Raising a lower bound a few operators at a time: 8 electrons in 6 orbitals of isodiazene with its N1–H4 bond stretched to 2.45 Å

Isodiazene (H₂N₂, SMILES [NH2+]=[N-], with its heavy atoms numbered from the left), with its N1–H4 bond stretched from 1.06 to 2.45 Å. It lies in the xy plane. Bond lengths in Å: N1–N2 1.19; N1–H3 1.06. We keep 8 electrons in 6 localized RHF/6-31G orbitals, and freeze the other 8. Filled in the mean field: 1 = σ(H3–N1–H4), 2 = sp(N2), 3 = πz(N1–N2), 4 = p(N2) − s(H4). Empty: 5 = πz*(N1–N2), 6 = σ*(N2–N1–H4).

Let a_p and b_p remove an up and a down electron from orbital p, and E_pq = a_p†a_q + b_p†b_q. Then H = Σ h_pq E_pq + ½ Σ (pq|rs) (E_pq E_rs − δ_qr E_ps) is defined by these rounded integrals, with h_pq = h_qp and (pq|rs) = (qp|rs) = (rs|pq). Any others are set to zero. That can drop small repulsion integrals. With that and the rounding, this H is only a model of the active space. Energies are in millihartree.
h11 = −3248, h22 = −3790, h33 = −3569, h44 = −3025, h55 = −3434, h66 = −2715, h12 = 29, h14 = 539, h16 = −354, h24 = 22, h26 = 17, h35 = 169, h46 = −651
(11|11) = 557, (11|22) = 271, (11|33) = 436, (11|44) = 304, (11|55) = 396, (11|66) = 366, (22|22) = 768, (22|33) = 432, (22|44) = 478, (22|55) = 563, (22|66) = 375, (33|33) = 546, (33|44) = 377, (33|55) = 540, (33|66) = 390, (44|44) = 436, (44|55) = 432, (44|66) = 391, (55|55) = 603, (55|66) = 405, (66|66) = 430
(13|13) = 19, (14|14) = 41, (15|15) = 13, (16|16) = 72, (23|23) = 35, (24|24) = 68, (25|25) = 80, (26|26) = 41, (34|34) = 11, (35|35) = 170, (36|36) = 12, (45|45) = 16, (46|46) = 160, (56|56) = 15
(11|12) = −4, (11|14) = −43, (11|16) = 106, (11|26) = −8, (11|35) = 107, (11|46) = −7, (22|14) = −79, (22|16) = 12, (22|24) = 6, (22|26) = 3, (22|35) = −166, (22|46) = 214, (33|12) = −5, (33|14) = −76, (33|16) = 86, (33|35) = 46, (33|46) = 79, (44|14) = −39, (44|16) = −6, (44|24) = −6, (44|26) = −4, (44|35) = −72, (44|46) = 95, (55|12) = −4, (55|14) = −83, (55|16) = 65, (55|35) = −44, (55|46) = 136, (66|12) = −3, (66|14) = −18, (66|16) = 14, (66|24) = 3, (66|35) = 13, (66|46) = 4
(12|24) = −10, (12|26) = −7, (13|15) = 14, (13|25) = −3, (13|34) = −6, (13|36) = 4, (13|56) = 6, (14|16) = −39, (14|26) = 3, (14|35) = 7, (14|46) = −62, (15|25) = −3, (15|36) = 5, (15|45) = −4, (16|26) = −4, (16|35) = 51, (16|46) = 23, (23|25) = −51, (24|26) = 52, (24|46) = −5, (25|34) = 3, (25|45) = −4, (26|46) = −4, (34|36) = 3, (34|45) = −11, (34|56) = −11, (35|46) = −88, (36|45) = −9, (45|56) = 10

E₀ is the lowest energy of this finite-basis H for 8 electrons with total spin 0. ⟨H⟩ is linear in the moments γ_pq = ⟨E_pq⟩ and Γ(pq|rs) = ⟨E_pq E_rs⟩ − δ_qr γ_ps, the spin-free one- and two-electron reduced density matrices (RDMs). As H is real, we can take the state to be real, with γ_pq = γ_qp and Γ(pq|rs) = Γ(rs|pq) = Γ(qp|sr). Minimizing ⟨H⟩ over all values of the moments that meet a chosen set of necessary conditions is a semidefinite program, and gives a lower bound (the variational 2-RDM method, or bootstrap).

Our operators are the excitations E_pq, the triplet excitations M_pq = √6 b_p†a_q, the singlet pairs S_pq = b_q a_p + b_p a_q, the triplet pairs T_pq = √6 a_q a_p, the hole pairs S† and T†, and c_p = √2 a_p and c†. The square roots only clear fractions. Averaging a state over all directions of its spin leaves γ and Γ unchanged, so we always do so, for trial states too. Then γ and Γ determine the averages of our operators' products. Normal ordering gives
⟨E_pq†E_rs⟩ = δ_pr γ_qs + Γ(qp|rs)
⟨M_pq†M_rs⟩ = 3δ_pr γ_qs − Γ(qp|rs) − 2Γ(qs|rp)
⟨S_pq†S_rs⟩ = Γ(pr|qs) + Γ(ps|qr)
⟨T_pq†T_rs⟩ = Γ(pr|qs) − Γ(ps|qr)
For holes, add 2δ_pq w_rs + 2δ_rs w_pq − δ_ps w_rq − δ_rq w_ps to each Γ(pq|rs), where w = δ − γ.

The N-representability conditions that we impose are:
- Sum rules, two for the number of electrons and one for the total spin: Σ γ_pp = 8, Σ_r Γ(pq|rr) = 7γ_pq and Σ_r Γ(pr|rq) = −2γ_pq.
- Box bounds: 0 ≤ γ_pp ≤ 2, 0 ≤ Γ(pp|qq) ≤ 4, and any other γ is within ±1 and Γ within ±2.
- ⟨A†A⟩ ≥ 0 for each single operator A above.
- The square O†O has ⟨O†O⟩ ≥ 0 for every real combination O of the operators in a chosen basis, so that their moment matrix ⟨A†B⟩ is positive semidefinite. It has a block for each type of operator, and the constant 1 counts as type E. Complete blocks give the P (S, T), Q (S†, T†) and G (E, M) conditions.

This H is small enough to diagonalize, so we do that first. To make a trial state, we take the main kets of the exact lowest state, and optimize and round their amplitudes. This trial state, which we don't normalize, gives an upper bound. In its kets, pq creates the singlet pair a_p†b_q† + a_q†b_p†, and pp creates a_p†b_p†.
ψ = 200|11 22 33 44⟩ − 71|11 22 33 66⟩ − 37|11 22 44 55⟩ + 22|14 22 33 66⟩ + 16|11 22 35 46⟩ + 16|11 22 55 66⟩ − 14|11 22 33 46⟩ − 12|11 22 35 44⟩ − 12|22 33 44 66⟩ + 11|11 22 35 66⟩ − 11|11 33 44 55⟩ + 9|11 22 36 45⟩ − 7|16 22 35 44⟩ + 5|11 22 46 55⟩ + 5|16 22 33 44⟩ − 3|11 33 44 66⟩ + 3|11 33 55 66⟩ − 3|14 22 55 66⟩ − 3|16 22 44 55⟩ + 2|11 24 33 66⟩ + 2|15 22 34 66⟩ − 2|22 35 44 66⟩ + 2|22 44 55 66⟩
Its energy is U ≈ −16242.660, and its correlation energy, counted from its first ket, is 130. The orbitals hold 1.97, 1.99, 1.90, 1.73, 0.10 and 0.30 electrons, each rounded separately. By the gap we mean U minus the lower bound, and by a gain or loss a rise or fall of the lower bound. We also solve with complete blocks beforehand, and use that bound and E₀ to judge our progress and decide when to stop.

We start with the operators that come nearest to annihilating ψ, those whose ⟨A†A⟩ in ψ is under 0.2 times its average over all states with this number and spin:
Block E: E12, E13, E14, E15, E16, E21, E23, E24, E25, E26, E31, E32, E34, E35, E36, E45, E55, E65
Block M: all but M31, M32, M41, M42, M43, M46, M51, M52, M53, M54, M56, M61, M62, M63 and M64
Block S: S15, S25, S35, S45, S46, S55, S56
Block S†: all but S33†, S36†, S44†, S45†, S55†, S56† and S66†
Block T: T15, T25, T35, T45, T46, T56
Block T†: all but T15†, T36†, T45† and T56†
Block c: c5
Block c†: c1†, c2†, c3†
The bound is then −20342.

At each step we look for single operators or small groups that would rule out the current minimizer, and shortlist them, mainly by cheap estimates that use ψ. We try each candidate by solving again, and keep the one that raises the bound most per operator. Those that we show or work through are picked afterwards: the winner, and a sample that favours large gains and violations. Choices are made before rounding, and ties or very near ties are broken arbitrarily. Gains, losses and computed bounds follow from the rounded gaps, so a very small gain or loss shows as zero. Moments, matrix entries, weights and other diagnostics are each rounded from unrounded values, so they can disagree in the last digits, or show as zero when small. Numbers are computed in floating point unless they are called proved. Proved bounds are rounded outwards, and the windows between them come from the printed numbers, as do percentages. By the minimizer we mean the optimal moments, taken near their analytic centre if they aren't unique.

In tables, O combines the new operators, and perhaps some already in the basis, so that its square has a negative average at the minimizer.

Steps 1 to 7, showing only what we keep:
step | gap | add | O | ⟨O†O⟩ | in ψ | gain
1 | 4099 | S44† | S16† − S44† | −8.0 | 0.37 | 899
2 | 3200 | S66† | S66† + 0.7 S11† + 0.7 S22† | −11 | 3.0 | 635
3 | 2565 | E53 | E35 + E53 | −3.9 | 1.3 | 551
4 | 2014 | E46 | E35 − E46 | −3.5 | 0.54 | 753
5 | 1261 | S55† | S55† + 0.7 S22† − 0.7 S24† | −11 | 3.5 | 391
6 | 870 | T45† | T34† + T45† | −7.7 | 0.64 | 315
7 | 555 | E11 | E46 − 0.9 E11 + 0.8 E55 | −2.6 | 3.5 | 101

The dual solution is a certificate: it writes ⟨H⟩ as the bound plus nonnegative terms, such as weighted squares. A term's slack is its value in ψ, so the slacks add up to the gap and show where the bound, or ψ, falls short. In a tight certificate, an operator's square can therefore have a large weight only if the operator nearly annihilates ψ. A certificate's split into squares isn't unique, so squares that we quote in different places can come from different splits.

Step 8. The gap is 454. We try 25 candidates, and show 15.
Terms with most slack, taking at most one from each block: the square of E46 − 0.93 E35 − 0.93 E53 − 0.47 E16 + … with weight 96 has 112; the square of S66† + 0.68 S44† − 0.48 S46† + 0.33 S14† + … with weight 47 has 71; 22(2 − Γ(34|65)) has 42.
(a) The minimizer has Γ(35|44) = 1.23 (−0.17 in ψ; coefficient −144 in ⟨H⟩, counting every term with this moment), γ33 = 1.69, γ44 = 1.05, γ55 = 0.58, Γ(35|35) = −0.49, Γ(35|53) = −0.24 and Γ(44|44) = 0.66. For O = E35 − 0.8 E44 + 0.6 E53,
⟨O†O⟩ = [γ55 + Γ(35|53)] + 0.64[γ44 + Γ(44|44)] + 0.36[γ33 + Γ(35|53)] − 2.56Γ(35|44) + 1.2Γ(35|35) = 0.34 + 1.09 + 0.52 − 3.15 − 0.59 = −1.79, against 3.0 in ψ.
Adding E44 gains 117.
(b) The minimizer has Γ(34|65) = 2 (0.09 in ψ; coefficient −22 in ⟨H⟩), γ66 = 0.97, Γ(33|55) = 0.58, Γ(35|64) = −0.07, Γ(44|66) = 0.37 and Γ(46|64) = 0.11. For O = M35 + 0.9 M46,
⟨O†O⟩ = [3γ55 − 2Γ(33|55) − Γ(35|53)] + 0.81[3γ66 − 2Γ(44|66) − Γ(46|64)] − 1.8[2Γ(34|65) + Γ(35|64)] = 0.82 + 1.67 − 7.07 = −4.58, against 0.60 in ψ.
Adding M46 gains 44.
(c) The minimizer has Γ(34|34) = −2 (0.00 in ψ; coefficient 11 in ⟨H⟩), Γ(33|44) = 2.07 and Γ(34|43) = −1.02. For O = M34 − 0.9 M43,
⟨O†O⟩ = [3γ44 − 2Γ(33|44) − Γ(34|43)] + 0.81[3γ33 − 2Γ(33|44) − Γ(34|43)] + 5.4Γ(34|34) = 0.03 + 1.58 − 10.80 = −9.19, against 0.78 in ψ.
Adding M43 gains 58.
Gains from other candidates: E43 → 75; E56 → 45; E63 → 79; M54 → 70; M61 → 20; M63 → 104; M64 → 46; S34 → 70; S36 → 27; S33† → 83; S56† → 71; T56† → 26.
We keep E44, which counts the electrons in p(N2) − s(H4). To see why E44 and E11 go together, note that E44|11 22 33 44⟩ = E11|11 22 33 44⟩. So this ket of ψ is annihilated by E44 − E11. Its square averages to 0.49 in ψ, against 3.4 for E44 alone. The new certificate has E44 in the square of E46 − E35 − 0.71 E53 − 0.52 E11 + 0.4 E44 + …, with weight 115, and its cross terms with E44 supply 93 of the coefficient 190 of Γ(44|46) in ⟨H⟩.

Step 9. The gap is 337. We try 26 candidates, and show 9.
(a) The minimizer has Γ(34|34) = −2 (0.00 in ψ; coefficient 11 in ⟨H⟩), γ33 = 1.87, γ44 = 1.35, Γ(33|44) = 2.59 and Γ(34|43) = −1.32. For O = M34 − 0.9 M43,
⟨O†O⟩ = [3γ44 − 2Γ(33|44) − Γ(34|43)] + 0.81[3γ33 − 2Γ(33|44) − Γ(34|43)] + 5.4Γ(34|34) = 0.19 + 1.42 − 10.80 = −9.19, against 0.78 in ψ.
Adding M43 would constrain Γ(34|65), Γ(34|34) and Γ(34|36), whose box-bound terms have slack 42 + 22 + 12 = 76. It gains 59.
(b) The minimizer has Γ(34|36) = −2 (0.00 in ψ; coefficient 6 in ⟨H⟩), Γ(33|66) = 1.04 and Γ(36|63) = −0.48. For O = M34 − 0.7 M63,
⟨O†O⟩ = [3γ44 − 2Γ(33|44) − Γ(34|43)] + 0.49[3γ33 − 2Γ(33|66) − Γ(36|63)] + 4.2Γ(34|36) = 0.19 + 1.96 − 8.40 = −6.25, against 2.6 in ψ.
Adding M63 would constrain Γ(36|45), Γ(36|36), Γ(15|36) and Γ(34|36), whose box-bound terms have slack 36 + 24 + 21 + 12 = 93. It gains 85.
Gains from other candidates: E43 → 76; E54 → 34; E63 → 85; M53 → 23; S34 → 41; S33† → 75; S56† → 65.
We keep M63, which moves an electron from πz(N1–N2) to σ*(N2–N1–H4) and flips its spin.

Step 10. The gap is 251.9. We try 24 candidates, and show 9.
Slack in each block or other part of the certificate, leaving out any that rounds to zero: box bounds 64, single operators 13, E 96, M 35, S 1, S† 41, T† 2.
Terms with most slack: the square of E46 − 0.83 E35 − 0.58 E53 − 0.57 E11 + … with weight 129 has 69; 22(2 − Γ(34|65)) has 42.
(a) The minimizer has Γ(14|35) = 0.29 (−0.01 in ψ; coefficient 14 in ⟨H⟩) and Γ(15|34) = 0.27 (−0.01 in ψ; coefficient 0 in ⟨H⟩). For A = S13† and B = S45†,
⟨A†A⟩ = 2 − γ11 − γ33 + Γ(11|33) + Γ(13|31) = 0.01
⟨A†B⟩ = Γ(14|35) + Γ(15|34) = 0.56, ⟨B†B⟩ = 2 − γ44 − γ55 + Γ(44|55) + Γ(45|54) = 0.19
So O = A − 0.8B has ⟨O†O⟩ = −0.76, against 0.17 in ψ.
Adding S45† gains 13.0.
(b) The minimizer has Γ(34|34) = −2 (0.00 in ψ; coefficient 11 in ⟨H⟩), γ33 = 1.85, γ44 = 1.42 and Γ(34|43) = −1.38. For O = E34 + 0.9 E43,
⟨O†O⟩ = [γ44 + Γ(34|43)] + 0.81[γ33 + Γ(34|43)] + 1.8Γ(34|34) = 0.04 + 0.38 − 3.60 = −3.18, against 0.30 in ψ.
Adding E43 gains 63.8.
(c) The minimizer has Γ(33|44) = 2.75. For O = M34 − 0.9 M43,
⟨O†O⟩ = [3γ44 − 2Γ(33|44) − Γ(34|43)] + 0.81[3γ33 − 2Γ(33|44) − Γ(34|43)] + 5.4Γ(34|34) = 0.14 + 1.16 − 10.80 = −9.50, against 0.8 in ψ.
Adding M43 gains 42.3.
Gains from other candidates: M46 → 53.6; M54 → 12.6; M56 → 34.5; S33† → 49.9; T36 → 27.9; T36† → 51.7.
We keep E43, which moves an electron from πz(N1–N2) to p(N2) − s(H4). The new certificate has E43 in the square of E13 − 0.76 E43 + 0.73 E65 + 0.56 E15 + …, with weight 20, and its cross terms with E43 supply all of the coefficient −22 of Γ(34|65) in ⟨H⟩.

If a square averages to −v at the minimizer, forcing it up to zero should raise the bound by about kv²/2, where k is its stiffness. A new operator often gains more than that, since it allows other squares too. One extra solve gives the stiffness of every square: 1/k = gᵀ(∇²Φ)⁻¹g, where g is the gradient of that average with respect to the independent moments, and Φ = −μ Σ log det is the interior-point solver's barrier, summed over the blocks and scalar inequalities, at the central path's point with μ = gap/200. These estimates can be a poor guide, so we leave them out at steps where box bounds account for much of the gap.

Step 11. The gap is 188.1. We try 25 candidates, and show 11.
(a) The minimizer has Γ(35|46) = 0.56 (0.18 in ψ; coefficient −176 in ⟨H⟩) and Γ(46|46) = −0.89 (−0.60 in ψ; coefficient 160 in ⟨H⟩). For A = E46, B = E35, C = E64 and D = E53,
⟨A†A⟩ = γ66 + Γ(46|64) = 0.38
⟨A†B⟩ = Γ(35|64) = −0.19, ⟨B†B⟩ = γ55 + Γ(35|53) = 0.13
⟨A†C⟩ = Γ(46|46) = −0.89, ⟨B†C⟩ = Γ(35|46) = 0.56, ⟨C†C⟩ = γ44 + Γ(46|64) = 1.27
⟨A†D⟩ = Γ(35|46) = 0.56, ⟨B†D⟩ = Γ(35|35) = −0.37, ⟨C†D⟩ = Γ(35|64) = −0.19, ⟨D†D⟩ = γ33 + Γ(35|53) = 1.40
So O = A − 0.8B + 0.8C − 0.4D has ⟨O†O⟩ = −0.90, against 0.35 in ψ.
Adding E64 would give the enlarged matrix the lowest eigenvalue −0.53, whose eigenvector's square has stiffness 340, which suggests a gain of 48. It gains 55.9.
(b) The minimizer has Γ(56|56) = −0.95 (0.00 in ψ; coefficient 15 in ⟨H⟩), Γ(55|55) = 0.26 and Γ(66|66) = 0.18. For O = S55 + S66,
⟨O†O⟩ = 2Γ(55|55) + 2Γ(66|66) + 4Γ(56|56) = 0.52 + 0.36 − 3.80 = −2.92, against 0.69 in ψ.
Adding S66 would give eigenvalue −1.7 and stiffness 4.8, so we expect 6.9. It gains 25.4.
(c) The minimizer has Γ(55|66) = 0.64 (0.06 in ψ), γ55 = 0.61, γ66 = 0.46 and Γ(56|65) = 0.10. For O = M56 − 0.9 M65,
⟨O†O⟩ = [3γ66 − 2Γ(55|66) − Γ(56|65)] + 0.81[3γ55 − 2Γ(55|66) − Γ(56|65)] + 5.4Γ(56|56) = 0.00 + 0.36 − 5.13 = −4.77, against 1.0 in ψ.
Adding M56 would give eigenvalue −2.7 and stiffness 1.5, so we expect 5.5. It gains 3.3. The new minimizer satisfies this square mainly by moving Γ(56|56) from −0.95 to −0.07.
Gains from other candidates: E22 → 13.5; E54 → 4.3; E56 → 7.2; E64 and E66 → 104.2; M32 → 7.6; M54 → 13.7; M62 → 2.4; S33† → 21.7.
We keep E64, which moves an electron from p(N2) − s(H4) to σ*(N2–N1–H4). Note that E46|11 22 33 66⟩ = E64|11 22 33 44⟩. These kets have amplitudes −71 and 200 in ψ, so they cancel in E46 + 0.35 E64. Its square averages to 0.069 in ψ, against 0.28 for E46 alone. The new certificate has E64 in the square of E46 − E35 − 0.64 E11 + 0.43 E64 + …, with weight 78, and its cross terms with E64 supply −66 of the coefficient −176 of Γ(35|46) in ⟨H⟩.

Step 12. The gap is 132.2. We try 24 candidates, and show 12.
Slack by part: single operators 25, E 53, M 24, S 1, S† 27, T† 2.
Terms with most slack: the square of E16 + 0.9 E35 − 0.78 E14 + 0.5 E53 + … with weight 48 has 26; the square of S11† − 0.99 S46† + 0.94 S66† + 0.78 S44† + … with weight 23 has 22.
(a) The minimizer has Γ(23|23) = −0.36 (0.02 in ψ; coefficient 35 in ⟨H⟩), Γ(22|22) = 1.38 (1.99 in ψ), Γ(33|33) = 1.62 (1.87 in ψ), γ22 = 1.68 and γ33 = 1.81. For O = S22† + S33†,
⟨O†O⟩ = [4 − 4γ22 + 2Γ(22|22)] + [4 − 4γ33 + 2Γ(33|33)] + 4Γ(23|23) = 0.04 + 0.00 − 1.44 = −1.40, against 0.22 in ψ.
Adding S33† would give eigenvalue −1.2 and stiffness 45, so we expect 32. It gains 40.6.
(b) The minimizer has γ16 = 0.26 (0.06 in ψ; coefficient −708 in ⟨H⟩) and γ66 = 0.45 (0.30 in ψ). For A = T13† and B = T36†,
⟨A†A⟩ = 6 − 3γ11 − 3γ33 + Γ(11|33) − Γ(13|31) = 0.04
⟨A†B⟩ = 3γ16 + Γ(13|36) − Γ(16|33) = 0.68, ⟨B†B⟩ = 6 − 3γ33 − 3γ66 + Γ(33|66) − Γ(36|63) = 0.15
So O = A − 0.9B has ⟨O†O⟩ = −1.1, against 0.14 in ψ.
Adding T36† would give eigenvalue −0.59 and stiffness 70, so we expect 12. It gains 18.2.
(c) The minimizer has Γ(55|66) = 0.73 (0.06 in ψ), Γ(14|66) = −0.37 (−0.14 in ψ; coefficient −36 in ⟨H⟩), γ44 = 1.64, γ55 = 0.54, γ66 = 0.45, Γ(14|41) = −1.47, Γ(14|55) = 0.13, Γ(55|55) = 0.24 and Γ(66|66) = 0.12. For O = E66 + 0.9 E14 − 0.8 E55,
⟨O†O⟩ = [γ66 + Γ(66|66)] + 0.81[γ44 + Γ(14|41)] + 0.64[γ55 + Γ(55|55)] + 1.8Γ(14|66) − 1.6Γ(55|66) − 1.44Γ(14|55) = 0.57 + 0.14 + 0.50 − 0.67 − 1.17 − 0.19 = −0.82, against 0.37 in ψ.
Adding E66 would give eigenvalue −0.53 and stiffness 280, so we expect 39. It gains 48.3.
Gains from other candidates: E22 → 26.1; E33 → 23.0; M31 → 9.1; M32 → 11.2; M53 → 8.8; M56 → 5.9; S66 → 12.8; S36† → 13.7; S56† → 23.5.
We keep E66, which counts the electrons in σ*(N2–N1–H4).

Step 13. The gap is 83.9. We try 24 candidates, and show 11.
Terms with most slack: the square of E35 + 0.72 E16 + 0.45 E53 − 0.3 E44 + … with weight 145 has 18; the square of S22† + 0.69 S11† + 0.46 S66† + 0.45 S44† + … with weight 29 has 15; the square of M45 − 0.55 M15 + 0.44 M63 − 0.22 M36 + … with weight 20 has 12.
(a) The minimizer has Γ(56|56) = −1.43 (0.00 in ψ; coefficient 15 in ⟨H⟩), γ55 = 0.44, γ66 = 0.41 and Γ(56|65) = −0.17. For O = E56 + E65,
⟨O†O⟩ = [γ66 + Γ(56|65)] + [γ55 + Γ(56|65)] + 2Γ(56|56) = 0.24 + 0.27 − 2.86 = −2.35, against 0.38 in ψ.
Adding E56 would give eigenvalue −1.2 and stiffness 21, so we expect 15. It gains 7.8.
(b) The minimizer has γ22 = 1.758 (1.99 in ψ), Γ(16|22) = 0.51 (0.13 in ψ; coefficient 24 in ⟨H⟩), Γ(12|21) = −1.73 (−1.96 in ψ; coefficient 0 in ⟨H⟩), Γ(11|22) = 3.495, Γ(12|26) = −0.24, Γ(22|66) = 0.57 and Γ(26|62) = −0.28. For O = M12 + 0.2 M62,
⟨O†O⟩ = [3γ22 − 2Γ(11|22) − Γ(12|21)] + 0.04[3γ22 − 2Γ(22|66) − Γ(26|62)] − 0.4[Γ(12|26) + 2Γ(16|22)] = 0.014 + 0.177 − 0.312 = −0.121, against 0.22 in ψ.
Adding M62 would give eigenvalue −0.23 and stiffness 22, so we expect 0.6. It gains 2.1.
(c) The minimizer has γ33 = 1.82, Γ(33|33) = 1.65, Γ(35|35) = −0.53, Γ(36|36) = −0.12, Γ(55|55) = 0.30 and Γ(66|66) = 0.32. For O = S33† + 0.7 S55† + 0.6 S66†,
⟨O†O⟩ = [4 − 4γ33 + 2Γ(33|33)] + 0.49[4 − 4γ55 + 2Γ(55|55)] + 0.36[4 − 4γ66 + 2Γ(66|66)] + 2.8Γ(35|35) + 2.4Γ(36|36) + 1.68Γ(56|56) = 0.02 + 1.39 + 1.08 − 1.48 − 0.29 − 2.40 = −1.68, against 2.2 in ψ.
Adding S33† would give eigenvalue −1.2 and stiffness 38, so we expect 27. It gains 35.3.
Gains from other candidates: E33 → 16.8; E54 → 13.2; E61 → 8.8; M31 → 1.1; M53 → 4.2; M56 → 7.1; S66 → 5.1; S56† → 16.9.
We keep S33†, which puts a singlet pair into πz(N1–N2). Note that S33†|11 22 44 55⟩ = S55†|11 22 33 44⟩. These kets have amplitudes −37 and 200 in ψ, so they cancel in S33† + 0.18 S55†. Its square averages to 0.0028 in ψ, against 0.14 for S33† alone. The new certificate has S33† in the square of S33† + 0.22 S55† + 0.22 S35† + 0.11 S22† + …, with weight 78, and its cross terms with S33† supply 69 of the coefficient 170 of Γ(35|35) in ⟨H⟩.

Step 14. The gap is 48.6. We try 25 candidates.
Slack by part: single operators 1.4, E 21.9, M 12.1, S 0.2, S† 10.9, T† 2.1.
Terms with most slack: the square of E16 − 0.66 E14 − 0.5 E66 + 0.49 E46 + … with weight 99 has 10; the square of M45 − 0.56 M15 + 0.35 M63 + 0.35 M13 + … with weight 26 has 9; the square of S22† + 0.64 S33† + 0.57 S11† + 0.36 S44† + … with weight 53 has 7.
The off-diagonal moments that lower the minimizer's energy most, relative to ψ, are γ46 = −0.05 (−0.08 in ψ; coefficient −1302 in ⟨H⟩), γ16 = 0.13 (0.06 in ψ; coefficient −708 in ⟨H⟩) and γ14 = −0.099 (−0.066 in ψ; coefficient 1078 in ⟨H⟩).
As a check, we then solve for each operator not yet in block E, with these gains: the constant → 3.5; E22 → 4.0; E33 → 6.5; E41 → 1.0; E42 → 0.7; E51 → 0.1; E52 → 0.1; E54 → 7.2; E56 → 3.6; E61 → 10.7; E62 → 0.7; E63 → 5.0.
And for each not yet in block M: M31 → 0.8; M32 → 0.0; M41 → 0.5; M42 → 0.3; M43 → 0.1; M46 → 1.0; M51 → 0.0; M52 → 0.2; M53 → 0.4; M54 → 3.8; M56 → 3.1; M61 → 0.6; M62 → 0.4; M64 → 6.5.
And for each not yet in block S: S11 → 0.0; S12 → 0.0; S13 → 0.0; S14 → 0.1; S16 → 0.1; S22 → 0.0; S23 → 0.0; S24 → 0.0; S26 → 0.1; S33 → 0.1; S34 → 4.4; S36 → 0.0; S44 → 0.0; S66 → 2.0.
And for each not yet in block S†: S36† → 6.2; S45† → 4.3; S56† → 11.7.
The best of these is also the best of our candidates. We keep S56†, which puts a singlet pair into πz*(N1–N2) and σ*(N2–N1–H4). Note that S34†|11 22 35 46⟩ = S56†|11 22 33 44⟩ and S34†|11 22 36 45⟩ = S56†|11 22 33 44⟩. In ψ, |11 22 35 46⟩, |11 22 36 45⟩ and |11 22 33 44⟩ have amplitudes 16, 9 and 200, so they cancel in S34† − 0.12 S56†. Its square averages to 0.016 in ψ, against 0.042 for S34† alone. The new certificate has S56† in the square of S34† − 0.54 S13† − 0.46 S15† − 0.23 S56† + …, with weight 38, and its cross terms with S56† supply −18 of the coefficient −18 of Γ(36|45) in ⟨H⟩.

Step 15. The gap is 36.9. We try 24 candidates, and show 11.
(a) The minimizer has γ16 = 0.13 (0.06 in ψ; coefficient −708 in ⟨H⟩). For A = T13† and B = T36†,
⟨A†A⟩ = 6 − 3γ11 − 3γ33 + Γ(11|33) − Γ(13|31) = 0.01
⟨A†B⟩ = 3γ16 + Γ(13|36) − Γ(16|33) = 0.15, ⟨B†B⟩ = 6 − 3γ33 − 3γ66 + Γ(33|66) − Γ(36|63) = 0.11
So O = A − 0.7B has ⟨O†O⟩ = −0.15, against 0.076 in ψ.
Adding T36† would give eigenvalue −0.13 and stiffness 110, so we expect 0.9. It gains 2.1.
(b) The minimizer has Γ(15|36) = 0.32 (0.06 in ψ; coefficient 10 in ⟨H⟩) and Γ(11|33) = 3.70 (3.75 in ψ). For A = T13† and B = T56†,
⟨A†A⟩ = 6 − 3γ11 − 3γ33 + Γ(11|33) − Γ(13|31) = 0.008
⟨A†B⟩ = Γ(15|36) − Γ(16|35) = 0.60, ⟨B†B⟩ = 6 − 3γ55 − 3γ66 + Γ(55|66) − Γ(56|65) = 4.81
So O = A − 0.1B has ⟨O†O⟩ = −0.064, against 0.025 in ψ.
Adding T56† would give eigenvalue −0.079 and stiffness 580, so we expect 1.8. It gains 2.2.
(c) The minimizer has Γ(35|64) = −0.13 (−0.07 in ψ; coefficient −176 in ⟨H⟩) and Γ(16|35) = −0.28 (−0.11 in ψ; coefficient 102 in ⟨H⟩). For A = E46, B = E35, C = E61 and D = E64,
⟨A†A⟩ = γ66 + Γ(46|64) = 0.262
⟨A†B⟩ = Γ(35|64) = −0.128, ⟨B†B⟩ = γ55 + Γ(35|53) = 0.11
⟨A†C⟩ = Γ(16|46) = −0.23, ⟨B†C⟩ = Γ(16|35) = −0.28, ⟨C†C⟩ = γ11 + Γ(16|61) = 1.71
⟨A†D⟩ = Γ(46|46) = −0.62, ⟨B†D⟩ = Γ(35|46) = 0.24, ⟨C†D⟩ = γ14 + Γ(16|64) = −0.04, ⟨D†D⟩ = γ44 + Γ(46|64) = 1.66
So O = A + 0.8B + 0.3C + 0.2D has ⟨O†O⟩ = −0.10, against 0.12 in ψ.
Adding E61 would give eigenvalue −0.10 and stiffness 1800, so we expect 9.0. It gains 9.9.
Gains from other candidates: the constant → 1.8; M43 → 1.0; M53 → 1.2; M56 → 5.9; S44 → 1.2; S66 → 5.1; S36† → 2.4; S45† → 1.7.
We keep E61, which moves an electron from σ(H3–N1–H4) to σ*(N2–N1–H4).

Step 16. The gap is 27.01. We try 24 candidates, and show 6.
Slack by part: single operators 0.5, E 10.3, M 2.2, S 0.5, S† 10.9, T† 2.6.
Terms with most slack: the square of S22† + 0.51 S33† + 0.37 S44† + 0.35 S55† + … with weight 46 has 9; the square of E35 + 0.73 E46 − 0.59 E14 − 0.51 E66 + … with weight 62 has 3.4.
(a) The minimizer has Γ(56|56) = −1.50 (0.00 in ψ; coefficient 15 in ⟨H⟩), γ55 = 0.14, γ66 = 0.30, Γ(55|66) = 0.19 and Γ(56|65) = −0.02. For O = M65 − 0.9 M56,
⟨O†O⟩ = [3γ55 − 2Γ(55|66) − Γ(56|65)] + 0.81[3γ66 − 2Γ(55|66) − Γ(56|65)] + 5.4Γ(56|56) = 0.06 + 0.44 − 8.10 = −7.60, against 0.86 in ψ.
Adding M56 would give eigenvalue −4.2 and stiffness 1.5, so we expect 13. It gains 6.52.
(b) The minimizer has Γ(55|55) = 0.08 and Γ(66|66) = 0.25. For O = S55 + 0.9 S66,
⟨O†O⟩ = 2Γ(55|55) + 1.62Γ(66|66) + 3.6Γ(56|56) = 0.16 + 0.41 − 5.40 = −4.83, against 0.59 in ψ.
Adding S66 would give eigenvalue −2.7 and stiffness 3.5, so we expect 13. It gains 5.70.
(c) For O = E65 + 0.9 E56,
⟨O†O⟩ = [γ55 + Γ(56|65)] + 0.81[γ66 + Γ(56|65)] + 1.8Γ(56|56) = 0.12 + 0.23 − 2.70 = −2.35, against 0.33 in ψ.
Adding E56 would give eigenvalue −1.3 and stiffness 13, so we expect 11. It gains 6.91.
Gains from other candidates: E54 → 2.78; M54 → 3.13; S44 → 1.19.
We keep E56, which moves an electron from σ*(N2–N1–H4) to πz*(N1–N2). Note that E34|11 22 35 46⟩ = −E56|11 22 33 66⟩ and E34|11 22 36 45⟩ = −E56|11 22 33 66⟩. In ψ, |11 22 35 46⟩, |11 22 36 45⟩ and |11 22 33 66⟩ have amplitudes 16, 9 and −71, so they cancel in E34 − 0.35 E56. Its square averages to 0.062 in ψ, against 0.093 for E34 alone. The new certificate has E56 in the square of E34 − 0.83 E13 − 0.8 E45 − 0.73 E65 − 0.63 E56 + …, with weight 5.6, and its cross terms with E56 supply 5.2 of the coefficient 15 of Γ(56|56) in ⟨H⟩.

Step 17. The gap is 20.10. We try 29 candidates, and show 9.
Slack by part: single operators 0.3, E 10.0, M 1.9, S† 5.4, T† 2.5.
(a) The minimizer has Γ(33|55) = 0.108 (0.04 in ψ), Γ(34|45) = 0.131 (0.097 in ψ; coefficient −22 in ⟨H⟩), γ33 = 1.89, γ44 = 1.712, γ55 = 0.148, Γ(35|35) = −0.368, Γ(35|44) = −0.147, Γ(35|53) = 0.001 and Γ(44|44) = 1.663. For O = M35 + 0.5 M44 − 0.2 M53,
⟨O†O⟩ = [3γ55 − 2Γ(33|55) − Γ(35|53)] + 0.25[3γ44 − 3Γ(44|44)] + 0.04[3γ33 − 2Γ(33|55) − Γ(35|53)] − 0.8[2Γ(34|45) + Γ(35|44)] + 1.2Γ(35|35) = 0.227 + 0.037 + 0.218 − 0.092 − 0.442 = −0.052, against 0.027 in ψ.
Adding M53 would give eigenvalue −0.082 and stiffness 110, so we expect 0.37. It gains 0.73.
(b) The minimizer has Γ(55|66) = 0.21 (0.06 in ψ). For A = E55, B = E44, C = E66 and D = E33,
⟨A†A⟩ = γ55 + Γ(55|55) = 0.217
⟨A†B⟩ = Γ(44|55) = 0.160, ⟨B†B⟩ = γ44 + Γ(44|44) = 3.374
⟨A†C⟩ = Γ(55|66) = 0.209, ⟨B†C⟩ = Γ(44|66) = 0.106, ⟨C†C⟩ = γ66 + Γ(66|66) = 0.606
⟨A†D⟩ = Γ(33|55) = 0.108, ⟨B†D⟩ = Γ(33|44) = 3.327, ⟨C†D⟩ = Γ(33|66) = 0.513, ⟨D†D⟩ = γ33 + Γ(33|33) = 3.742
So O = A − 0.9B − 0.9C + 0.85D has ⟨O†O⟩ = −0.040, against 0.056 in ψ.
Adding E33 would give eigenvalue −0.045 and stiffness 860, so we expect 0.87. It gains 2.44.
Gains from other candidates: E42 → 0.36; M42 → 0.13; M64 → 0.05; S36† → 1.10; S45† → 0.59; T36† → 1.27; T56† → 0.82.
We keep E33, which counts the electrons in πz(N1–N2). The sum E33 + E55 counts the electrons in πz(N1–N2) and πz*(N1–N2) together, and that number fluctuates much less than its parts: its variance is 0.010 in ψ, against 0.16 for E33 alone. The new certificate has E33 in the square of E35 + 0.95 E16 − 0.83 E14 + 0.32 E33 + 0.29 E55 + 0.25 E53 + …, with weight 56, and its cross terms with E33 supply 45 of the coefficient 92 of Γ(33|35) in ⟨H⟩.

Step 18. The gap is 17.66. We try 29 candidates, and show 6.
Terms with most slack: the square of S22† + 0.28 S33† + 0.25 S44† + 0.21 S11† + … with weight 115 has 3.2; the square of E35 − 0.39 E46 + 0.29 E14 − 0.26 E44 + … with weight 223 has 2.7.
Off the diagonal, the energy is lowered most by Γ(35|46) = 0.25 (0.18 in ψ; coefficient −176 in ⟨H⟩), γ16 = 0.078 (0.065 in ψ; coefficient −708 in ⟨H⟩) and γ14 = −0.075 (−0.066 in ψ; coefficient 1078 in ⟨H⟩).
add | lowest eigenvector of the enlarged matrix | eigenvalue −v | eigenvector's square in ψ | k | kv²/2 | gain
1 | 0.5 E35 + 0.3 E16 − 0.3 E46 − 0.6 + … | −0.0049 | 0.0048 | 34000 | 0.41 | 2.87
E41 | 0.6 E35 − 0.4 E44 − 0.4 E66 − 0.3 E41 + … | −0.031 | 0.015 | 1300 | 0.62 | 1.37
M42 | 0.4 M12 − 0.4 M33 + 0.3 M22 − 0.2 M42 + … | −0.0025 | 0.033 | 300 | <0.01 | 0.01
M43 | 0.6 M13 − 0.6 M15 − 0.4 M43 + 0.2 M65 + … | −0.075 | 0.045 | 150 | 0.42 | 1.03
M53 | 0.8 M35 − 0.3 M66 + 0.3 M44 − 0.2 M53 + … | −0.10 | 0.028 | 140 | 0.70 | 1.34
T15†, T56† | 0.7 T13† + 0.6 T15† − 0.2 T45† + 0.1 T34† + … | −0.058 | 0.010 | 560 | 0.94 | 2.48
We keep the constant.

Step 19. The gap is 14.79. We try 29 candidates, and show 6.
Slack by part: single operators 0.6, E 8.0, M 1.5, S† 3.6, T† 1.1.
add | eigenvector | −v | in ψ | k | kv²/2 | gain
E41 | 0.6 E35 − 0.4 E44 − 0.4 E66 − 0.3 E41 + … | −0.021 | 0.011 | 1800 | 0.40 | 1.12
E52 | 0.8 E25 − 0.4 E34 + 0.2 E56 + 0.07 E52 + … | −0.0041 | 0.015 | 3100 | 0.03 | 0.06
M42 | 0.8 M22 + 0.3 M12 − 0.2 M24 − 0.2 M42 + … | −0.0060 | 0.0079 | 1700 | 0.03 | 0.12
M43 | 0.7 M13 + 0.4 M65 − 0.4 M43 − 0.3 M15 + … | −0.064 | 0.048 | 230 | 0.47 | 1.07
M53 | 0.8 M35 − 0.4 M66 + 0.3 M44 − 0.2 M53 + … | −0.10 | 0.032 | 190 | 1.0 | 1.48
S45† | 0.5 S34† + 0.5 S15† + 0.5 S13† − 0.5 S45† + … | −0.059 | 0.025 | 420 | 0.73 | 1.45
We keep M53, which moves an electron from πz(N1–N2) to πz*(N1–N2) and flips its spin. The new certificate has M53 in the square of M35 − 0.53 M14 − 0.23 M53 − 0.21 M55 + …, with weight 22, and its cross terms with M53 supply 30 of the coefficient 170 of Γ(35|35) in ⟨H⟩.

Step 20. The gap is 13.31. We try 26 candidates, and show 7.
add | eigenvector | −v | in ψ | k | kv²/2 | gain
E41 | 0.6 E35 − 0.4 E66 − 0.4 E44 − 0.3 E41 + … | −0.020 | 0.012 | 1700 | 0.34 | 1.05
E52 | 0.9 E25 − 0.2 E45 + 0.2 E15 + 0.07 E52 + … | −0.0036 | 0.0026 | 5200 | 0.03 | 0.11
M42 | 0.7 M22 + 0.4 M35 + 0.3 M12 − 0.2 M42 + … | −0.0095 | 0.011 | 1700 | 0.08 | 0.22
M43 | 0.7 M13 + 0.4 M65 − 0.4 M43 − 0.3 M15 + … | −0.058 | 0.047 | 230 | 0.39 | 0.77
M64 | 0.8 M35 − 0.5 M16 − 0.2 M53 + 0.1 M64 + … | −0.049 | 0.018 | 220 | 0.26 | 0.45
S45† | 0.7 S15† + 0.5 S13† − 0.4 S45† − 0.2 S23† + … | −0.032 | 0.0093 | 700 | 0.36 | 0.88
T15†, T56† | 0.7 T13† + 0.6 T15† − 0.3 T45† + 0.1 T25† + … | −0.038 | 0.012 | 910 | 0.66 | 1.18
We keep E41, which moves an electron from σ(H3–N1–H4) to p(N2) − s(H4).

Step 21. The gap is 12.26. We try 27 candidates, and show 6.
Terms with most slack: the square of E35 + 0.66 E11 + 0.49 E33 − 2.59 + … with weight 222 has 2.5; the square of S22† + 0.41 S44† + 0.4 S11† + 0.24 S33† + … with weight 104 has 1.4; the square of M66 + 0.95 M55 − 0.81 M35 + 0.66 M16 + … with weight 8.3 has 1.1.
Off the diagonal, the energy is lowered most by Γ(35|46) = 0.24 (0.18 in ψ; coefficient −176 in ⟨H⟩), Γ(22|35) = −0.206 (−0.225 in ψ; coefficient −332 in ⟨H⟩) and γ46 = −0.079 (−0.083 in ψ; coefficient −1302 in ⟨H⟩).
add | eigenvector | −v | in ψ | k | kv²/2 | gain
M43 | 0.7 M13 + 0.6 M65 − 0.4 M43 − 0.2 M34 + … | −0.056 | 0.052 | 290 | 0.45 | 0.73
M46 | 0.7 M16 + 0.5 M35 − 0.3 M46 − 0.2 M66 + … | −0.020 | 0.012 | 310 | 0.06 | 0.17
M46, M61, M64 | 0.7 M35 − 0.6 M46 + 0.3 M64 − 0.2 M53 + … | −0.18 | 0.022 | 44 | 0.71 | 1.13
M46, M64 | 0.7 M35 − 0.6 M46 + 0.3 M64 − 0.2 M53 + … | −0.15 | 0.038 | 49 | 0.55 | 0.84
S45† | 0.8 S15† − 0.4 S45† − 0.3 S13† − 0.2 S23† + … | −0.017 | 0.0047 | 2300 | 0.33 | 0.50
T15†, T36†, T56† | 0.7 T15† + 0.5 T36† − 0.4 T45† + 0.1 T13† + … | −0.043 | 0.026 | 760 | 0.70 | 1.70
We keep M43, which moves an electron from πz(N1–N2) to p(N2) − s(H4) and flips its spin. The new certificate has M43 in the square of M13 + 0.44 M65 − 0.39 M43 + 0.06 M63 + …, with weight 31, and its cross terms with M43 supply 1.6 of the coefficient 6 of Γ(34|63) in ⟨H⟩.

Step 22. The gap is 11.53. We try 28 candidates.
As a check, we then solve for each operator not yet in block E, with these gains: E22 → 0.00; E42 → 0.03; E51 → 0.04; E52 → 0.08; E54 → 0.35; E62 → 0.10; E63 → 0.42.
And for each not yet in block M: M31 → 0.06; M32 → 0.00; M41 → 0.33; M42 → 0.27; M46 → 0.38; M51 → 0.00; M52 → 0.00; M54 → 0.00; M56 → 0.00; M61 → 0.23; M62 → 0.11; M64 → 0.34.
And for each not yet in block S†: S36† → 0.03; S45† → 0.19.
And for each not yet in block T†: T15† → 0.02; T36† → 0.14; T56† → 0.85.
The best of these is also the best of our candidates. We keep T56†, which puts a triplet pair into πz*(N1–N2) and σ*(N2–N1–H4). The new certificate has T56† in the square of T13† + 0.3 T34† − 0.2 T25† − 0.05 T56† + …, with weight 66.

Steps 23 to 28, showing only what we keep:
step | gap | add | O | ⟨O†O⟩ | in ψ | gain
23 | 10.68 | T15†, T36† | T15† + 0.5 T36† − 0.5 T45† − 0.1 T56† | −0.040 | 0.019 | 1.09
24 | 9.59 | M42 | M22 − 0.1 M42 | −0.0061 | 0.0051 | 0.49
25 | 9.10 | E54 | E36 + 0.7 E34 − 0.7 E45 − 0.5 E13 − 0.5 E56 − 0.2 E54 | −0.018 | 0.080 | 0.27
26 | 8.83 | M61 | M66 + 0.9 M55 + 0.8 M16 − 0.1 M61 + 0.07 M53 | −0.017 | 0.043 | 0.20
27 | 8.63 | E63 | E13 + 0.9 E65 − 0.7 E43 + 0.2 E56 + 0.13 E63 | −0.0072 | 0.034 | 0.14
28 | 8.49 | M46, M64 | M35 − 0.5 M46 + 0.25 M64 − 0.2 M53 | −0.034 | 0.026 | 0.28

With 30 operators added, the bound is −16250.87 and the gap is 8.21. We stop here, because little is left to gain in this way.

To judge what completing one block would gain, we can add up kv²/2 over the negative eigenvectors that it would have at the last minimizer:
block | lowest eigenvalue | Σ kv²/2 | gain
E | −0.0048 | 0.07 | 0.25
M | −0.019 | 0.12 | 0.30
S | −0.14 | 0.31 | 0.39
S† | −0.0091 | 0.14 | 0.22
T | 0.043 | 0 | 0.00
Completing every block, which gives all of P, Q and G, would leave a gap of 7.11. Adding the T1 and T2 conditions as well, ⟨O†O + OO†⟩ ≥ 0 for every cubic O, would leave 1.425.

To see which of the first 18 choices still matter, we take each out of the final basis in turn:
operators | gain when added | loss if removed now
S44† | 899 | 8.28
S66† | 635 | 87.2
E53 | 551 | 53.0
E46 | 753 | 102.6
S55† | 391 | 196.8
T45† | 315 | 0.34
E11 | 101 | 2.91
E44 | 117 | 1.53
M63 | 85 | 0.13
E43 | 63.8 | 0.57
E64 | 55.9 | 70.7
E66 | 48.3 | 6.04
S33† | 35.3 | 4.10
S56† | 11.7 | 0.44
E61 | 9.9 | 4.66
E56 | 6.91 | 5.50
E33 | 2.44 | 2.97
1 | 2.87 | 2.32

The sum-of-squares certificate for the conditions that we chose, rounded to rational numbers and verified in exact arithmetic, proves E₀ ≥ −16250.88. These are some of its main squares:
weight | operator | slack
241 | E35 + 0.65 E11 + 0.51 E33 − 2.68 + … | 2.0
240 | S22† + 0.11 S46† − 0.11 S35† − 0.09 S24† + … | 0.5
132 | M55 + 0.99 M66 + 0.98 M33 + 0.91 M44 + … | 0.3
101 | E46 − 0.66 E66 − 0.55 E14 + 1.86 + … | 0.8
41 | T15† − 0.4 T45† + 0.37 T36† + 0.13 T25† + … | 0.2
13 | E66 + 0.99 E44 + 0.82 E11 − 2.42 + … | 0.1
Since S22† puts an electron into the nearly full sp(N2), it nearly annihilates ψ, and its square averages to only 0.011 there.

With the trial state, we have proved −16250.88 ≤ E₀ ≤ −16242.65, a window of 8.23, or 6.3% of ψ's correlation energy. Our earlier diagonalization gave E₀ ≈ −16243.58, so the lower bound is off by 7.30 and the upper by 0.93.